The ground-state spin of Fe₄Cr₄ as an 8-site fragment of the triangular lattice

Sites 1, 3, 6, 7 are Fe³⁺ (s = 5/2); sites 2, 4, 5, 8 are Cr³⁺ (s = 3/2). H = Σ J Sᵢ·Sⱼ over 9 bonds (model values, cm⁻¹):
J = 30 on 3–4, 4–6, 7–8
J = 20 on 1–3, 3–6, 6–7
J = 4 on 2–4, 2–5, 4–5
Without diagonalizing, which total spin from 0 to 16 has the least energy E(S)? M is the total Sᶻ.

Bounds are rounded outwards (lower ones down, upper ones up). Differences and the percentage come from the printed bounds.

Lieb–Mattis fails on the loop 2–4–5–2, with its 3 antiferromagnetic bonds. A best collinear state turns 2, 3, 7 down and frustrates 4–5, 4–6, for an energy −739.5 + 2×121.5 = −496.5 and |M| = 3. Others tie with it at |M| = 0.

S(A) sums the spins on the sites A, and a ⊗ b → c gives the sizes of two spins and of their sum. In a coupled state Sᵢ acts as gᵢS(A) (projection theorem), with g = 1 at first. Joining A to B adds the energy K times the product S(A)·S(B), where K = Σ J gᵢgⱼ over the bonds between them:
  S₂ with S₅, 3/2 ⊗ 3/2 → 0: product (0 − 3.75 − 3.75)/2 = −3.75, K = 4, energy −15.
  S₇ with S₈, 5/2 ⊗ 3/2 → 1: product (2 − 8.75 − 3.75)/2 = −5.25, K = 30, energy −157.5; g scales by (8.75 − 5.25)/2 = 7/4 and −3/4.
  S₆ with S(7,8), 5/2 ⊗ 1 → 3/2: product (3.75 − 8.75 − 2)/2 = −3.5, K = 20×(7/4) = 35, energy −122.5; g scales by (8.75 − 3.5)/3.75 = 7/5 and −2/5.
  S₄ with S(6,7,8), 3/2 ⊗ 3/2 → 1: product (2 − 3.75 − 3.75)/2 = −2.75, K = 30×(7/5) = 42, energy −115.5; g scales by 1/2 and 1/2.
  S₁ with S(4,6,7,8), 5/2 ⊗ 1 → 7/2: product (15.75 − 8.75 − 2)/2 = 2.5, K = 0, energy 0; g scales by (8.75 + 2.5)/15.75 = 5/7 and 2/7.
  S(1,4,6,7,8) with S₃, 7/2 ⊗ 5/2 → 1: product (2 − 15.75 − 8.75)/2 = −11.25, K = 20×(5/7) + 30×(1/7) + 20×(1/5) = 158/7, energy −3555/14.
So min E ≤ −15 − 157.5 − 122.5 − 115.5 − 3555/14 = −4651/7, with S = 1 carried by S(1,3,4,6,7,8). A matrix-product state certifies E(1) ≤ −683.05. Any sector with a lower bound above that is out.

Split H − 70M into solvable pieces, whose minima add up to a lower bound. M′ is a piece's own M:
  11 S₁·S₃ − 32M′ is least at 5/2 ⊗ 5/2 → 2: 11×(−5.75) − 32×2 = −127.25
  9 S₄·S₆ − 14M′ is least at 3/2 ⊗ 5/2 → 1: 9×(−5.25) − 14×1 = −61.25
  10 S₇·S₈ − 20M′ is least at 5/2 ⊗ 3/2 → 1: 10×(−5.25) − 20×1 = −72.5
  9 S₃·S(1,4) − 32M′ is least at 5/2 ⊗ 4 → 7/2: 9×(−6.5) − 32×(7/2) = −170.5
  S₄·S(3,6) is least at 3/2 ⊗ 5 → 7/2: −9
  20 S₇·S(6,8) − 50M′ is least at 5/2 ⊗ 4 → 3/2: 20×(−12.5) − 50×(3/2) = −325
  2 S(2,4,5)² − 18M′ is least at spin 7/2: 2×15.75 − 18×(7/2) = −31.5
  10 S(3,4,6)² − 6M′ is least at spin 1/2: 10×0.75 − 6×(1/2) = 4.5
Bonds in several pieces get their full J: 11 + 9 = 20 on 1–3; 20 + 9 + 1 = 30 on 3–4, 4–6; 20 + 10 = 30 on 7–8. The pieces' fields total 2×32 = 64 on 1; 18 on 2, 5; 2×32 + 6 = 70 on 3; 32 + 18 + 14 + 6 = 70 on 4; 50 + 14 + 6 = 70 on 6; 50 + 20 = 70 on 7, 8. The field missing on single spins costs at most 6×(5/2) + 2×52×(3/2) = 171. Subtract the squares' s(s+1) terms, 235. The sum is −127.25 − 61.25 − 72.5 − 170.5 − 9 − 325 − 31.5 + 4.5 − 171 − 235 = −1198.5, so at M = S, E(S) ≥ −1198.5 + 70S. That reaches −683.05 at S ≈ 7.36, and excludes S ≥ 8.

A moment bound minimizes ⟨H⟩ requiring only ⟨O†O⟩ ≥ 0 for spin polynomials O of a given degree (at degree 3, scalars and vectors on connected sites), and that S² acts as S(S+1) in the moments used. Optimality adds two facts about a sector's lowest state: ⟨[H, Sᵢ·Sⱼ×Sₖ]⟩ = 0, and ⟨[O, [H, O]]⟩ ≥ 0 for O = Σ c Sᵢ·Sⱼ. Certified bounds on E(S) (costs are for S = 1), with a dash where one wasn't run:
S | multiplets | degree 1 (22 moments, <0.1 s) ≥ | degree 2 (296, 0.1 s) ≥ | + optimality (296, 0.2 s) ≥ | + degree 3 (743, 0.7 s) ≥ | trial ≤
0 | 852 | −797.20 | −687.19 | −686.10 | −682.80 | −681.75
1 | 2428 | −803.25 | −690.91 | −689.41 | −685.20 | −683.05
2 | 3652 | −803.27 | −689.44 | −687.73 | −683.09 | −681.16
3 | 4378 | −799.65 | −683.75 | −682.14 | – | –
4 | 4566 | −792.51 | −673.84 | – | – | –
5 | 4280 | −779.12 | −653.46 | – | – | –
6 | 3656 | −751.41 | −614.89 | – | – | –
7 | 2863 | −711.11 | −557.79 | – | – | –
The spins not listed are already excluded.

Degree 1 removes none; degree 2 removes S = 4 to 7; optimality removes S = 3; degree 3 removes S = 0. E(1) is enclosed to 2.15 cm⁻¹ (0.31% of 683.05). The bounds don't decide between S = 1 and 2. The trial energy for S = 2 is 1.89 cm⁻¹ above that for 1, and E(2) is enclosed to 1.93. The collinear 0 and 3 are ruled out.

Uncertified mean ⟨Sᶻᵢ⟩ at M = S = 1 in the last relaxation (trial state in brackets): 1.43 (1.62) on {1}, −0.02 (0.00) on {2,5}, −1.11 (−1.23) on {3}, 0.11 (0.25) on {4}, 0.90 (0.63) on {6}, −0.79 (−0.60) on {7}, 0.51 (0.33) on {8}. Over all sites they add up to M, apart from rounding.